# Completing a square for each off-diagonal term: one empty orbital and four lone pairs of methylglyoxal with its C2–O3 bond stretched to 1.85 Å

Methylglyoxal (C₃H₄O₂, SMILES CC(=O)C=O, with its heavy atoms numbered from the left), with its C2–O3 bond stretched from 1.20 to 1.85 Å. We keep 8 electrons in 5 localized RHF/6-31G orbitals, and freeze the other 30. Filled in the mean field: 1 = s(O3), 2 = p′(O3), 3 = p(O5), 4 = p(O3). Empty: 5 = p(C2). Only the repulsion integrals that round to at least 40 millihartree in size are kept, and the mean field of the others is included in h.

H = Σ h_pq E_pq + ½ Σ (pq|rs) (E_pq E_rs − δ_qr E_ps), where E_pq = a†_p↑ a_q↑ + a†_p↓ a_q↓. It is defined by these rounded integrals, in units of 5 millihartree, with h_pq = h_qp and (pq|rs) = (qp|rs) = (rs|pq). Any others are zero.
h11 = −958, h22 = −804, h33 = −428, h44 = −829, h55 = −417, h13 = −2, h25 = 109, h34 = −1
(11|11) = 160, (11|22) = 143, (11|33) = 26, (11|44) = 150, (11|55) = 58, (22|22) = 140, (22|33) = 28, (22|44) = 132, (22|55) = 62, (33|33) = 152, (33|44) = 27, (33|55) = 43, (44|44) = 153, (44|55) = 58, (55|55) = 115
(12|12) = 28, (14|14) = 30, (25|25) = 10
(11|25) = −25, (22|25) = −23, (44|25) = −22, (55|25) = 12
(12|15) = −8

Proved bounds are rounded outwards, the gaps between them come from the printed numbers, and a number after “at most” is rounded up. Means, estimates and other approximate numbers below are rounded one at a time, so a list of them can miss its exact total in the last digit, and one that shows as zero may just be small. The bounds and gains that are used to compare choices come from unrounded coefficients, so a proof with rounded ones can differ from them. Choices that are combined are tuned again together, so their gains do not simply add.

The aim is to bound the lowest energy E with four up and four down electrons from below, by using the Cauchy–Schwarz inequality to trade every term that moves electrons for terms that only count them.

## A trial state

H is small enough to diagonalize numerically, so we use the ground state and its energy to choose a short trial state, allowing up to nine configurations and 30 determinants in all. For an upper bound, mix these configurations, where |2↑22↓⟩ means a†_1↑ a†_1↓ a†_2↑ a†_3↑ a†_3↓ a†_4↑ a†_4↓ a†_5↓ acting on the vacuum, and so on:
φ1 = |22220⟩
φ2 = |20222⟩
φ3 = |2↑22↓⟩ − |2↓22↑⟩
The determinant |22220⟩ has the energy −2·958 − 2·804 − 2·428 − 2·829 + 160 + 140 + 152 + 153 + 4·143 + 4·26 + 4·150 + 4·28 + 4·132 + 4·27 − 2·28 − 2·30 = −3525. By the Slater–Condon rules, the lower triangle of ⟨φi|H + 3525|φj⟩ is
φ1: 0
φ2: 10, 229
φ3: 0, 70, 118
Take ψ = 50 φ1 − 3 φ2 + 2 φ3. Then ⟨ψ|H + 3525|ψ⟩ = −1307 and ⟨ψ|ψ⟩ = 2517, so E ≤ −3525 − 1307/2517 ≤ −3525.51.

## The terms to pay for

Write a1 = a_1↑ and b1 = a_1↓, x1 = a1†a1 and y1 = b1†b1 for their occupations, x1′ = 1 − x1, and so on. Let D be the part of H that is diagonal in these occupations. The ground state can be taken even or odd under reversing all spins. Then a term and its mirror image have the same mean, so we add their coefficients, and we average over each determinant and its mirror image. Measured from −3525, D has the values
|22220⟩ 0, |222↑↓⟩ 45, |2↑22↓⟩ 49, |22↑2↓⟩ 86, |22↑↓2⟩ 172, |2↑↓22⟩ 173, |↑222↓⟩ 175, |2↑2↓2⟩ 221, |20222⟩ 229, |22202⟩ 242, |↑2↓22⟩ 301, |22022⟩ 353, |↑↓222⟩ 362, |↑22↓2⟩ 369, |02222⟩ 509

The amplitude of a single hop can depend on the other occupations. Wherever the hop can act, we can rewrite it by using x + x′ = 1 and the fixed numbers of electrons: the x′ add up to 1 and the y′ add up to 1. We choose the form whose pieces will be cheapest, which usually means factors that are rarely 1 in ψ:
a5†a2: 218 − 34 x1 − 50 y1 − 46 y2 − 44 x4 − 44 y4 + 24 y5 becomes 74 y1′ + 70 y2′ + 24 y3′ + 68 y4′

The rest of H is then Σ t (X + X†), with these terms.

| term | X | t | 2t ⟨X⟩ in ψ |
| --- | --- | --- | --- |
| 1 | a1†b2†b1a2 | 28 | 0.00 |
| 2 | a1†b5†b1a2 | −16 | 0.00 |
| 3 | a1†b4†b1a4 | 30 | 0.00 |
| 4 | a2†b2†b1a1 | 28 | 0.00 |
| 5 | a2†b5†b1a1 | −16 | 0.00 |
| 6 | a2†b5†b2a5 | 10 | 0.03 |
| 7 | a4†b4†b1a1 | 30 | 0.00 |
| 8 | a5†b5†b2a2 | 10 | −1.19 |
| 9 | a3†a1 | −4 | 0.00 |
| 10 | a4†a3 | −2 | 0.00 |
| 11 | y1′a5†a2 | 74 | 0.00 |
| 12 | y2′a5†a2 | 70 | −0.33 |
| 13 | y3′a5†a2 | 24 | 0.00 |
| 14 | y4′a5†a2 | 68 | 0.00 |

## Choosing how to factor each term

If X = ±A†B, and α and β are positive with αβ ≥ t², then
α A†A + β B†B + t (X + X†) = (αA ± tB)†(αA ± tB)/α + (β − t²/α) B†B ≥ 0.
So the term can be traded for −α A†A − β B†B, which is diagonal. In a state where these two have the means p and q, the best ratio is α/β = q/p, and the trade costs 2|t| √(pq). We want the factoring with the smallest pq, among those with at most two fermion operators in each factor. To estimate p and q, use ψ, adding 0.001 to the probability of every determinant, without normalizing again, so that none is free.

Term 4, a2†b2†b1a1:
(b2a2)†(b1a1): ⟨x2y2⟩ ≈ 1.0092 and ⟨x1y1⟩ ≈ 1.0160, which costs about 56.71
−(b1†a2)†(b2†a1): ⟨x2y1′⟩ ≈ 0.004 and ⟨x1y2′⟩ ≈ 0.009, which costs about 0.34
(a1†a2)†(b2†b1): ⟨x1′x2⟩ ≈ 0.005 and ⟨y1y2′⟩ ≈ 0.010, which costs about 0.40
(b1†b2)†(a2†a1): ⟨y1′y2⟩ ≈ 0.005 and ⟨x1x2′⟩ ≈ 0.010, which costs about 0.40
−(a1†b2)†(a2†b1): ⟨x1′y2⟩ ≈ 0.004 and ⟨x2′y1⟩ ≈ 0.009, which costs about 0.34
(a1†b1†)†(a2†b2†): ⟨x1′y1′⟩ ≈ 0.0010 and ⟨x2′y2′⟩ ≈ 0.0046, which costs about 0.12
Take (a1†b1†)†(a2†b2†).

Term 8, a5†b5†b2a2:
(b5a5)†(b2a2): ⟨x5y5⟩ ≈ 0.0196 and ⟨x2y2⟩ ≈ 1.0092, which costs about 2.81
−(b2†a5)†(b5†a2): ⟨x5y2′⟩ ≈ 0.0076 and ⟨x2y5′⟩ ≈ 0.9972, which costs about 1.74
(a2†a5)†(b5†b2): ⟨x2′x5⟩ ≈ 0.0102 and ⟨y2y5′⟩ ≈ 0.9998, which costs about 2.02
(b2†b5)†(a5†a2): ⟨y2′y5⟩ ≈ 0.0102 and ⟨x2x5′⟩ ≈ 0.9998, which costs about 2.02
−(a2†b5)†(a5†b2): ⟨x2′y5⟩ ≈ 0.0076 and ⟨x5′y2⟩ ≈ 0.9972, which costs about 1.74
(a2†b2†)†(a5†b5†): ⟨x2′y2′⟩ ≈ 0.0046 and ⟨x5′y5′⟩ ≈ 0.9942, which costs about 1.35
Take (a2†b2†)†(a5†b5†).

Term 11, y1′a5†a2:
(b1†a5)†(b1†a2): ⟨x5y1′⟩ ≈ 0.004 and ⟨x2y1′⟩ ≈ 0.004, which costs about 0.59
−(a2†b1†)†(a5†b1†): ⟨x2′y1′⟩ ≈ 0.001 and ⟨x5′y1′⟩ ≈ 0.001, which costs about 0.15
(y1′)†(a5†a2): ⟨y1′⟩ ≈ 0.0050 and ⟨x2x5′⟩ ≈ 0.9998, which costs about 10.46
(a2†a5)†(y1′): ⟨x2′x5⟩ ≈ 0.0102 and ⟨y1′⟩ ≈ 0.0050, which costs about 1.06
Take −(a2†b1†)†(a5†b1†).

Term 12, y2′a5†a2:
(b2†a5)†(b2†a2): ⟨x5y2′⟩ ≈ 0.0076 and ⟨x2y2′⟩ ≈ 0.0056, which costs about 0.91
−(a2†b2†)†(a5†b2†): ⟨x2′y2′⟩ ≈ 0.0046 and ⟨x5′y2′⟩ ≈ 0.0026, which costs about 0.48
(y2′)†(a5†a2): ⟨y2′⟩ ≈ 0.01016 and ⟨x2x5′⟩ ≈ 0.99984, which costs about 14.11
(a2†a5)†(y2′): ⟨x2′x5⟩ ≈ 0.01016 and ⟨y2′⟩ ≈ 0.01016, which costs about 1.42
Take −(a2†b2†)†(a5†b2†).

## Balancing the squares

Factor the other terms by the same rule. The bound will be the lowest value of what is left of D, so no determinant may be lowered too far. Each proof is tuned with a small margin for rounding and a slight preference for small α and β, which can lower its bound a little. With the ratios that suit ψ, |2↑22↓⟩ would be left at about −12.5. Shifting the ratios numerically, to make the lowest value as high as possible, gives these.

| term | t | X | α A†A | β B†B | slack in ψ |
| --- | --- | --- | --- | --- | --- |
| 1 | 28 | (a2†b1†)†(a1†b2†) | 28 x2′y1′ | 28 x1′y2′ | 0.00 |
| 2 | −16 | (a2†b1†)†(a1†b5†) | 16 x2′y1′ | 16 x1′y5′ | 0.00 |
| 3 | 30 | (a4†b1†)†(a1†b4†) | 30 x4′y1′ | 30 x1′y4′ | 0.00 |
| 4 | 28 | (a1†b1†)†(a2†b2†) | 174 x1′y1′ | 4.51 x2′y2′ | 0.02 |
| 5 | −16 | (a1†b1†)†(a2†b5†) | 91.4 x1′y1′ | 2.81 x2′y5′ | 0.00 |
| 6 | 10 | (a5†b2†)†(a2†b5†) | 10 x5′y2′ | 10 x2′y5′ | 0.06 |
| 7 | 30 | (a1†b1†)†(a4†b4†) | 30 x1′y1′ | 30 x4′y4′ | 0.00 |
| 8 | 10 | (a2†b2†)†(a5†b5†) | 160 x2′y2′ | 0.63 x5′y5′ | 0.01 |
| 9 | −4 | −(a1†)†(a3†) | 4 x1′ | 4 x3′ | 0.00 |
| 10 | −2 | −(a3†)†(a4†) | 2 x3′ | 2 x4′ | 0.00 |
| 11 | 74 | −(a2†b1†)†(a5†b1†) | 74 x2′y1′ | 74 x5′y1′ | 0.00 |
| 12 | 70 | −(a2†b2†)†(a5†b2†) | 64.39 x2′y2′ | 76.1 x5′y2′ | 0.02 |
| 13 | 24 | −(a2†b3†)†(a5†b3†) | 24 x2′y3′ | 24 x5′y3′ | 0.00 |
| 14 | 68 | −(a2†b4†)†(a5†b4†) | 68 x2′y4′ | 68 x5′y4′ | 0.00 |

What is left of D is
|22220⟩ −0.63, |222↑↓⟩ 10, |2↑22↓⟩ −0.455, |22↑2↓⟩ 71, |22↑↓2⟩ 168, |2↑↓22⟩ 158, |↑222↓⟩ 128, |2↑2↓2⟩ 186, |20222⟩ 0.1, |22202⟩ 210, |↑2↓22⟩ 296, |22022⟩ 347, |↑↓222⟩ 287, |↑22↓2⟩ 336, |02222⟩ 209.6
Its lowest value gives E ≥ −3525 − 0.63 = −3525.63. That is at most 0.12 below the upper bound. The slacks in the table account for 0.11, and determinants that are left above the lowest for 0.00. Rounding accounts for the remaining 0.01.

## Looking for better squares

No ratios can do much better with these squares, because they can't rule out a mixture of determinants with about these probabilities, each including its mirror image, in which the terms lower the energy by as much as the squares allow:
|22220⟩ 0.990, |2↑22↓⟩ 0.0060, |20222⟩ 0.0037, |02222⟩ 0.000026
These are rounded, and any under 0.000001 are left out, so they may not add up to exactly 1.

A new square can help only if it rules that mixture out.
- Another factoring can help only if its pq is smaller for the mixture.
- Putting 1 = a†a + aa† between A† and B, for any spin orbital, gives factors with one more fermion operator, which lower fewer determinants.
- A square of two products lets its term lower the energy, whatever its sign in ψ. If the term doesn't really lower the energy, add a third product that cancels the other two on ψ. Its cross terms change other terms' coefficients.

For each term, we scan all the other factorings, and all the ways to insert 1 just once in its present factoring, to find which cost least for the mixture. We also scan the terms' factors for a third product that cancels well. The candidates are the most promising few of each kind, judged by their costs and by the terms' signs in ψ.

With the best unrounded ratios, the squares so far give about −3525.61. Here are the candidates that the scan picks, with costs from the unrounded probabilities, and each with the rise from that when all the ratios are balanced again (computed, not proved).
1. Factor some of term 1 as −(b1†a1)†(b2†a2). Its cost for the mixture goes from 0.00 to 0.00. Rise: 0.00.
2. Factor some of term 2 as −(b1†a1)†(b5†a2). Its cost for the mixture goes from 0.00 to 0.00. Rise: 0.00.
3. Square a1†b1† + a2†b2† − 1.5 a2†b5† for term 4. That term's full cost for the mixture is 0.02, and it contributes 0.00 in ψ. Rise: 0.01.
4. Square a5†b2† + a2†b5† − 1.3 a2†b2† for term 6. That term's full cost for the mixture is 0.06, and it contributes 0.03 in ψ. Rise: 0.07.
5. Insert y1 + y1′ in term 9, for −(a1†b1)†(a3†b1) − (a1†b1†)†(a3†b1†). Its cost for the mixture goes from 0.00 to 0.00. Rise: 0.00.
6. Insert y1 + y1′ in term 10, for −(a3†b1)†(a4†b1) − (a3†b1†)†(a4†b1†). Its cost for the mixture goes from 0.00 to 0.00. Rise: 0.00.
7. Square a2†b2† − a5†b2† − 0.5 a2†b5† for term 12. That term's full cost for the mixture is 0.46, and it contributes −0.33 in ψ. Rise: 0.07.
We add them in turn, largest rise first, and keep up to four that each gain more than 0.03 plus 6% of the gap to the upper bound, both alone and on top of those already kept. If together they close less than 15% of that gap, we keep none.
Take candidate 4, for a bound of about −3525.54.

We scan again, and try seven candidates, but none adds enough to keep. The best would raise the bound by about 0.01 (computed, not proved).

## The improved proof

With |A|² = A†A, subtract
23.4|a5†b2† + a2†b5† − 1.3 a2†b2†|², which takes 23.4 x5′y2′ + 23.4 x2′y5′ + 39.546 x2′y2′ from D
That leaves t = −13.4 for term 6 and t = 9.16 for term 12.

| term | t | X | α A†A | β B†B | slack in ψ |
| --- | --- | --- | --- | --- | --- |
| 1 | 28 | (a2†b1†)†(a1†b2†) | 28 x2′y1′ | 28 x1′y2′ | 0.00 |
| 2 | −16 | (a2†b1†)†(a1†b5†) | 16 x2′y1′ | 16 x1′y5′ | 0.00 |
| 3 | 30 | (a4†b1†)†(a1†b4†) | 30 x4′y1′ | 30 x1′y4′ | 0.00 |
| 4 | 28 | (a1†b1†)†(a2†b2†) | 155 x1′y1′ | 5.06 x2′y2′ | 0.02 |
| 5 | −16 | (a1†b1†)†(a2†b5†) | 42.3 x1′y1′ | 6.06 x2′y5′ | 0.01 |
| 6 | −13.4 | (a5†b2†)†(a2†b5†) | 13.4 x5′y2′ | 13.4 x2′y5′ | 0.00 |
| 7 | 30 | (a1†b1†)†(a4†b4†) | 30 x1′y1′ | 30 x4′y4′ | 0.00 |
| 8 | 10 | (a2†b2†)†(a5†b5†) | 179 x2′y2′ | 0.56 x5′y5′ | 0.00 |
| 9 | −4 | −(a1†)†(a3†) | 4 x1′ | 4 x3′ | 0.00 |
| 10 | −2 | −(a3†)†(a4†) | 2 x3′ | 2 x4′ | 0.00 |
| 11 | 74 | −(a2†b1†)†(a5†b1†) | 74 x2′y1′ | 74 x5′y1′ | 0.00 |
| 12 | 9.16 | −(a2†b2†)†(a5†b2†) | 4.4 x2′y2′ | 19.1 x5′y2′ | 0.00 |
| 13 | 24 | −(a2†b3†)†(a5†b3†) | 24 x2′y3′ | 24 x5′y3′ | 0.00 |
| 14 | 68 | −(a2†b4†)†(a5†b4†) | 68 x2′y4′ | 68 x5′y4′ | 0.00 |

What is left of D is
|22220⟩ −0.56, |222↑↓⟩ 10, |2↑22↓⟩ −0.38, |22↑2↓⟩ 71, |22↑↓2⟩ 168, |2↑↓22⟩ 158, |↑222↓⟩ 128, |2↑2↓2⟩ 186, |20222⟩ 0.994, |22202⟩ 210, |↑2↓22⟩ 296, |22022⟩ 347, |↑↓222⟩ 287, |↑22↓2⟩ 336, |02222⟩ 277.7
Its lowest value gives E ≥ −3525 − 0.56 = −3525.56. That is at most 0.05 below the upper bound. The slacks in the table account for 0.03, the squares of three products for 0.00, and determinants that are left above the lowest for 0.01. Rounding accounts for the remaining 0.01.

## Result

So −3525.56 ≤ E ≤ −3525.51 is proved for this Hamiltonian. The window is 0.05 wide (about 0.25 millihartree), against the 0.51 by which the upper bound lies below the lowest determinant. Diagonalizing in floating point gives E ≈ −3525.53, which isn't part of the proof.

# The same method for the π electrons of ethenethiol

Ethenethiol (C₂H₄S, SMILES C=CS, with its heavy atoms numbered from the left). Bond lengths in Å: C1–C2 1.32. We keep 4 electrons in 4 localized RHF/def2-SVP orbitals, and freeze the other 28. Filled in the mean field: 1 = π(C1–C2), 2 = p(S). Empty: 3 = π*(C1–C2), 4 = outer sd(S). Outer orbitals lie beyond the valence shells. Only the repulsion integrals that round to at least 30 millihartree in size are kept, and the mean field of the others is included in h.

H = Σ h_pq E_pq + ½ Σ (pq|rs) (E_pq E_rs − δ_qr E_ps), where E_pq = a†_p↑ a_q↑ + a†_p↓ a_q↓. It is defined by these rounded integrals, in units of 5 millihartree, with h_pq = h_qp and (pq|rs) = (qp|rs) = (rs|pq). Any others are zero.
h11 = −262, h22 = −260, h33 = −204, h44 = −100, h12 = −13, h13 = 16, h23 = 8
(11|11) = 91, (11|22) = 45, (11|33) = 92, (11|44) = 46, (22|22) = 92, (22|33) = 49, (22|44) = 93, (33|33) = 98, (33|44) = 49, (44|44) = 99
(13|13) = 27, (24|24) = 18
(11|23) = −8, (22|13) = −8, (22|23) = 9, (33|23) = −9, (44|13) = −9, (44|23) = 9

The aim is to bound the lowest energy E with two up and two down electrons from below, by using the Cauchy–Schwarz inequality to trade every term that moves electrons for terms that only count them.

## A trial state

H is small enough to diagonalize numerically, so we use the ground state and its energy to choose a short trial state, allowing up to nine configurations and 30 determinants in all. For an upper bound, mix these configurations, where |↑↓20⟩ means a†_1↑ a†_2↓ a†_3↑ a†_3↓ acting on the vacuum, and so on:
φ1 = |2200⟩
φ2 = |0220⟩
φ3 = |2002⟩
φ4 = |↑↓20⟩ − |↓↑20⟩
φ5 = |0022⟩
The determinant |2200⟩ has the energy −2·262 − 2·260 + 91 + 92 + 4·45 = −681. By the Slater–Condon rules, the lower triangle of ⟨φi|H + 681|φj⟩ is
φ1: 0
φ2: 27, 139
φ3: 18, 0, 331
φ4: 0, −26, 0, 298
φ5: 0, 18, 27, 0, 466
Take ψ = 100 φ1 − 19 φ2 − 5 φ3 − 2 φ4 + φ5. Then ⟨ψ|H + 681|ψ⟩ = −63418 and ⟨ψ|ψ⟩ = 10395, so E ≤ −681 − 63418/10395 ≤ −687.10.

## The terms to pay for

The ground state can be taken even or odd under reversing all spins. Then a term and its mirror image have the same mean, so we add their coefficients, and we average over each determinant and its mirror image. Measured from −681, D has the values
|2200⟩ 0, |↑2↓0⟩ 67, |2↑↓0⟩ 80, |0220⟩ 139, |↑↓20⟩ 149, |2↑0↓⟩ 163, |↑↓↑↓⟩ 184, |↑20↓⟩ 195, |↑↓↓↑⟩ 229, |↑↑↓↓⟩ 229, |20↑↓⟩ 242, |2020⟩ 252, |02↑↓⟩ 264, |0↑2↓⟩ 300, |↑02↓⟩ 310, |2002⟩ 331, |↑↓02⟩ 363, |↑0↓2⟩ 396, |0↑↓2⟩ 431, |0022⟩ 466, |0202⟩ 488

The amplitude of a single hop can depend on the other occupations. Wherever the hop can act, we can rewrite it by using x + x′ = 1 and the fixed numbers of electrons: the x add up to 2 and the y add up to 2. We choose the form whose pieces will be cheapest, which usually means factors that are rarely 1 in ψ:
a2†a1: −26 becomes −26 x3′ − 26 x3
a3†a1: 32 − 16 x2 − 16 y2 − 18 x4 − 18 y4 becomes −2 x2′ + 16 y2′ − 18 y4
a3†a2: 16 − 16 x1 − 16 y1 + 18 y2 − 18 y3 + 18 x4 + 18 y4 becomes 34 x1′ + 34 y1′ + 2 y3′ − 34 y3

The rest of H is then Σ t (X + X†), with these terms.

| term | X | t | 2t ⟨X⟩ in ψ |
| --- | --- | --- | --- |
| 1 | a1†b3†b1a3 | 27 | 0.00 |
| 2 | a2†b4†b2a4 | 18 | 0.00 |
| 3 | a3†b3†b1a1 | 27 | −9.90 |
| 4 | a4†b4†b2a2 | 18 | −1.80 |
| 5 | x3a2†a1 | −26 | −0.19 |
| 6 | x3′a2†a1 | −26 | 0.00 |
| 7 | x2′a3†a1 | −2 | 0.00 |
| 8 | y2′a3†a1 | 16 | 0.00 |
| 9 | y4a3†a1 | −18 | 0.00 |
| 10 | x1′a3†a2 | 34 | 0.00 |
| 11 | y1′a3†a2 | 34 | 0.00 |
| 12 | y3a3†a2 | −34 | 0.00 |
| 13 | y3′a3†a2 | 2 | 0.00 |

## Choosing how to factor each term

Term 1, a1†b3†b1a3:
(b3a1)†(b1a3): ⟨x1y3⟩ ≈ 0.0094 and ⟨x3y1⟩ ≈ 0.0094, which costs about 0.51
−(b1†a1)†(b3†a3): ⟨x1y1′⟩ ≈ 0.0094 and ⟨x3y3′⟩ ≈ 0.0090, which costs about 0.50
(a3†a1)†(b3†b1): ⟨x1x3′⟩ ≈ 0.9764 and ⟨y1y3′⟩ ≈ 0.9764, which costs about 52.73
(b1†b3)†(a1†a3): ⟨y1′y3⟩ ≈ 0.0472 and ⟨x1′x3⟩ ≈ 0.0472, which costs about 2.55
−(a3†b3)†(a1†b1): ⟨x3′y3⟩ ≈ 0.0090 and ⟨x1′y1⟩ ≈ 0.0094, which costs about 0.50
(a3†b1†)†(a1†b3†): ⟨x3′y1′⟩ ≈ 0.009 and ⟨x1′y3′⟩ ≈ 0.009, which costs about 0.49
Take (a3†b1†)†(a1†b3†).

Term 3, a3†b3†b1a1:
(b3a3)†(b1a1): ⟨x3y3⟩ ≈ 0.0446 and ⟨x1y1⟩ ≈ 0.9734, which costs about 11.25
−(b1†a3)†(b3†a1): ⟨x3y1′⟩ ≈ 0.0442 and ⟨x1y3′⟩ ≈ 0.9734, which costs about 11.20
(a1†a3)†(b3†b1): ⟨x1′x3⟩ ≈ 0.0472 and ⟨y1y3′⟩ ≈ 0.9764, which costs about 11.59
(b1†b3)†(a3†a1): ⟨y1′y3⟩ ≈ 0.0472 and ⟨x1x3′⟩ ≈ 0.9764, which costs about 11.59
−(a1†b3)†(a3†b1): ⟨x1′y3⟩ ≈ 0.0442 and ⟨x3′y1⟩ ≈ 0.9734, which costs about 11.20
(a1†b1†)†(a3†b3†): ⟨x1′y1′⟩ ≈ 0.0438 and ⟨x3′y3′⟩ ≈ 0.9734, which costs about 11.15
Take (a1†b1†)†(a3†b3†).

Term 4, a4†b4†b2a2:
(b4a4)†(b2a2): ⟨x4y4⟩ ≈ 0.0115 and ⟨x2y2⟩ ≈ 1.0057, which costs about 3.87
−(b2†a4)†(b4†a2): ⟨x4y2′⟩ ≈ 0.0115 and ⟨x2y4′⟩ ≈ 1.0061, which costs about 3.87
(a2†a4)†(b4†b2): ⟨x2′x4⟩ ≈ 0.0145 and ⟨y2y4′⟩ ≈ 1.0091, which costs about 4.35
(b2†b4)†(a4†a2): ⟨y2′y4⟩ ≈ 0.0145 and ⟨x2x4′⟩ ≈ 1.0091, which costs about 4.35
−(a2†b4)†(a4†b2): ⟨x2′y4⟩ ≈ 0.0115 and ⟨x4′y2⟩ ≈ 1.0061, which costs about 3.87
(a2†b2†)†(a4†b4†): ⟨x2′y2′⟩ ≈ 0.0115 and ⟨x4′y4′⟩ ≈ 1.0065, which costs about 3.87
Take (b4a4)†(b2a2).

Term 5, x3a2†a1:
(a3a2)†(a3a1): ⟨x2x3⟩ ≈ 0.0411 and ⟨x1x3⟩ ≈ 0.0064, which costs about 0.84
−(a1†a3)†(a2†a3): ⟨x1′x3⟩ ≈ 0.0472 and ⟨x2′x3⟩ ≈ 0.0125, which costs about 1.26
(x3)†(a2†a1): ⟨x3⟩ ≈ 0.0536 and ⟨x1x2′⟩ ≈ 0.0148, which costs about 1.46
(a1†a2)†(x3): ⟨x1′x2⟩ ≈ 0.0471 and ⟨x3⟩ ≈ 0.0536, which costs about 2.61
Take (a3a2)†(a3a1).

Term 12, y3a3†a2:
(b3a3)†(b3a2): ⟨x3y3⟩ ≈ 0.0446 and ⟨x2y3⟩ ≈ 0.0441, which costs about 3.02
−(a2†b3)†(a3†b3): ⟨x2′y3⟩ ≈ 0.0095 and ⟨x3′y3⟩ ≈ 0.0090, which costs about 0.63
(y3)†(a3†a2): ⟨y3⟩ ≈ 0.0536 and ⟨x2x3′⟩ ≈ 0.9740, which costs about 15.54
(a2†a3)†(y3): ⟨x2′x3⟩ ≈ 0.0125 and ⟨y3⟩ ≈ 0.0536, which costs about 1.76
Take −(a2†b3)†(a3†b3).

## Balancing the squares

Factor the other terms by the same rule. With the ratios that suit ψ, |0↑↓2⟩ would be left at about −32.1. Shifting the ratios numerically, to make the lowest value as high as possible, gives these.

| term | t | X | α A†A | β B†B | slack in ψ |
| --- | --- | --- | --- | --- | --- |
| 1 | 27 | (a3†b1†)†(a1†b3†) | 27 x3′y1′ | 27 x1′y3′ | 0.00 |
| 2 | 18 | (b4a2)†(b2a4) | 18 x2y4 | 18 x4y2 | 0.00 |
| 3 | 27 | (a1†b1†)†(a3†b3†) | 138 x1′y1′ | 5.29 x3′y3′ | 0.01 |
| 4 | 18 | (b4a4)†(b2a2) | 159 x4y4 | 2.04 x2y2 | 0.63 |
| 5 | −26 | (a3a2)†(a3a1) | 5.5 x2x3 | 123 x1x3 | 0.05 |
| 6 | −26 | −(a1†a3†)†(a2†a3†) | 7.8 x1′x3′ | 86.7 x2′x3′ | 0.21 |
| 7 | −2 | (a1†a2†)†(a2†a3†) | 0.56 x1′x2′ | 7.2 x2′x3′ | 0.02 |
| 8 | 16 | (b2†a3)†(b2†a1) | 19.1 x3y2′ | 13.41 x1y2′ | 0.04 |
| 9 | −18 | (b4a3)†(b4a1) | 5 x3y4 | 64.8 x1y4 | 0.16 |
| 10 | 34 | −(a1†a2†)†(a1†a3†) | 31.5 x1′x2′ | 36.7 x1′x3′ | 0.00 |
| 11 | 34 | −(a2†b1†)†(a3†b1†) | 31.5 x2′y1′ | 36.7 x3′y1′ | 0.02 |
| 12 | −34 | −(a2†b3)†(a3†b3) | 85.8 x2′y3 | 13.48 x3′y3 | 0.04 |
| 13 | 2 | (b3†a3)†(b3†a2) | 24 x3y3′ | 0.17 x2y3′ | 0.16 |

What is left of D is
|2200⟩ −7.5, |↑2↓0⟩ −1.965, |2↑↓0⟩ −6.945, |0220⟩ −6.54, |↑↓20⟩ 16.55, |2↑0↓⟩ 53.57, |↑↓↑↓⟩ 30.86, |↑20↓⟩ 69.5, |↑↓↓↑⟩ 26.425, |↑↑↓↓⟩ 91.775, |20↑↓⟩ 14.05, |2020⟩ 10.69, |02↑↓⟩ 14.285, |0↑2↓⟩ 54.52, |↑02↓⟩ 70.215, |2002⟩ −5.4, |↑↓02⟩ 17.925, |↑0↓2⟩ 0.125, |0↑↓2⟩ −4.62, |0022⟩ −4.46, |0202⟩ 12.3
Its lowest value gives E ≥ −681 − 7.5 = −688.5. That is at most 1.40 below the upper bound. The slacks in the table account for 1.34, and determinants that are left above the lowest for 0.06.

## Looking for better squares

No ratios can do much better with these squares, because they can't rule out a mixture of determinants with about these probabilities, each including its mirror image, in which the terms lower the energy by as much as the squares allow:
|2200⟩ 0.961, |2↑↓0⟩ 0.0021, |0220⟩ 0.024, |2002⟩ 0.00049, |0↑↓2⟩ 0.011, |0022⟩ 0.0010
These are rounded, and any under 0.000001 are left out, so they may not add up to exactly 1.

With the best unrounded ratios, the squares so far give about −688.43. Here are the candidates that the scan picks, with costs from the unrounded probabilities, and each with the rise from that when all the ratios are balanced again (computed, not proved).
1. Insert x1 + x1′ in term 1, for (a3†b1†a1)†(x1′b3†). Its cost for the mixture goes from 0.29 to 0.00. Rise: 0.19.
2. Factor some of term 3 as (b3a3)†(b1a1). Its cost for the mixture goes from 10.09 to 8.45. Rise: 0.42.
3. Insert x4 + x4′ in term 3, for (a1†b1†a4)†(a3†b3†a4) + (a1†a4†b1†)†(a3†a4†b3†). Its cost for the mixture goes from 10.09 to 8.40. Rise: 0.58.
4. Factor some of term 4 as (a2†b2†)†(a4†b4†). Its cost for the mixture goes from 3.97 to 1.39. Rise: 0.49.
5. Insert x1 + x1′ in term 4, for (b4a4a1)†(b2a2a1) + (a1†b4a4)†(a1†b2a2). Its cost for the mixture goes from 3.97 to 1.39. Rise: 0.88.
Take candidate 5, for a bound of about −687.55.

What can't be ruled out now is a mixture of determinants with about these probabilities, each including its mirror image, in which the terms lower the energy by as much as the squares allow:
|2200⟩ 0.955, |2↑↓0⟩ 0.0036, |0220⟩ 0.033, |02↑↓⟩ 0.0030, |2002⟩ 0.0036, |0022⟩ 0.00089
These are rounded, and any under 0.000001 are left out, so they may not add up to exactly 1.

With the best unrounded ratios, the squares so far give about −687.55. Here are the candidates that the scan picks, with costs from the unrounded probabilities, and each with the rise from that when all the ratios are balanced again (computed, not proved).
1. Factor some of term 1 as −(b1†a1)†(b3†a3). Its cost for the mixture goes from 0.08 to 0.00. Rise: 0.01.
2. Factor some of term 3 as (b3a3)†(b1a1). Its cost for the mixture goes from 10.22 to 9.81. Rise: 0.05.
3. Insert x3 + x3′ in term 3, for (a1†b1†a3)†(x3′b3†). Its cost for the mixture goes from 10.22 to 10.01. Rise: 0.06.
4. Insert y1 + y1′ in term 5, for (b1a3a2)†(b1a3a1) + (b1†a3a2)†(b1†a3a1). Its cost for the mixture goes from 0.41 to 0.00. Rise: 0.08.
5. Insert y1 + y1′ in term 6, for −(a1†a3†b1)†(a2†a3†b1) − (a1†a3†b1†)†(a2†a3†b1†). Its cost for the mixture goes from 0.12 to 0.00. Rise: 0.04.
Take candidate 4, for a bound of about −687.47.

We allow only two rounds, so we stop here.

## The improved proof

| term | t | X | α A†A | β B†B | slack in ψ |
| --- | --- | --- | --- | --- | --- |
| 1 | 27 | (a3†b1†)†(a1†b3†) | 27 x3′y1′ | 27 x1′y3′ | 0.00 |
| 2 | 18 | (b4a2)†(b2a4) | 18 x2y4 | 18 x4y2 | 0.00 |
| 3 | 27 | (a1†b1†)†(a3†b3†) | 138 x1′y1′ | 5.29 x3′y3′ | 0.01 |
| 4 | 18 | (b4a4a1)†(b2a2a1) | 289 x1x4y4 | 1.13 x1x2y2 | 0.05 |
| 4 | 18 | (a1†b4a4)†(a1†b2a2) | 116 x1′x4y4 | 2.8 x1′x2y2 | 0.04 |
| 5 | −26 | (b1a3a2)†(b1a3a1) | 6.44 x2x3y1 | 105 x1x3y1 | 0.00 |
| 5 | −26 | (b1†a3a2)†(b1†a3a1) | 3.96 x2x3y1′ | 171 x1x3y1′ | 0.01 |
| 6 | −26 | −(a1†a3†)†(a2†a3†) | 36.9 x1′x3′ | 18.32 x2′x3′ | 0.04 |
| 7 | −2 | (a1†a2†)†(a2†a3†) | 4.7 x1′x2′ | 0.86 x2′x3′ | 0.00 |
| 8 | 16 | (b2†a3)†(b2†a1) | 29 x3y2′ | 8.83 x1y2′ | 0.04 |
| 9 | −18 | (b4a3)†(b4a1) | 23.5 x3y4 | 13.79 x1y4 | 0.04 |
| 10 | 34 | −(a1†a2†)†(a1†a3†) | 56.5 x1′x2′ | 20.47 x1′x3′ | 0.01 |
| 11 | 34 | −(a2†b1†)†(a3†b1†) | 48.9 x2′y1′ | 23.65 x3′y1′ | 0.02 |
| 12 | −34 | −(a2†b3)†(a3†b3) | 53.6 x2′y3 | 21.57 x3′y3 | 0.03 |
| 13 | 2 | (b3†a3)†(b3†a2) | 37 x3y3′ | 0.11 x2y3′ | 0.11 |

What is left of D is
|2200⟩ −6.53, |↑2↓0⟩ −6.35, |2↑↓0⟩ −6.2, |0220⟩ −5.76, |↑↓20⟩ −5.47, |2↑0↓⟩ 118.755, |↑↓↑↓⟩ −2.565, |↑20↓⟩ 95.23, |↑↓↓↑⟩ 52.525, |↑↑↓↓⟩ 100.98, |20↑↓⟩ 81.85, |2020⟩ 55.57, |02↑↓⟩ −5.38, |0↑2↓⟩ 33.92, |↑02↓⟩ 63.79, |2002⟩ −5.09, |↑↓02⟩ 28.71, |↑0↓2⟩ −3.61, |0↑↓2⟩ −4.595, |0022⟩ −4.2, |0202⟩ 54.78
Its lowest value gives E ≥ −681 − 6.53 = −687.53. That is at most 0.43 below the upper bound. The slacks in the table account for 0.40, and determinants that are left above the lowest for 0.03.

## Result

So −687.53 ≤ E ≤ −687.10 is proved for this Hamiltonian. The window is 0.43 wide (about 2.1 millihartree), against the 6.1 by which the upper bound lies below the lowest determinant. Diagonalizing in floating point gives E ≈ −687.15, which isn't part of the proof.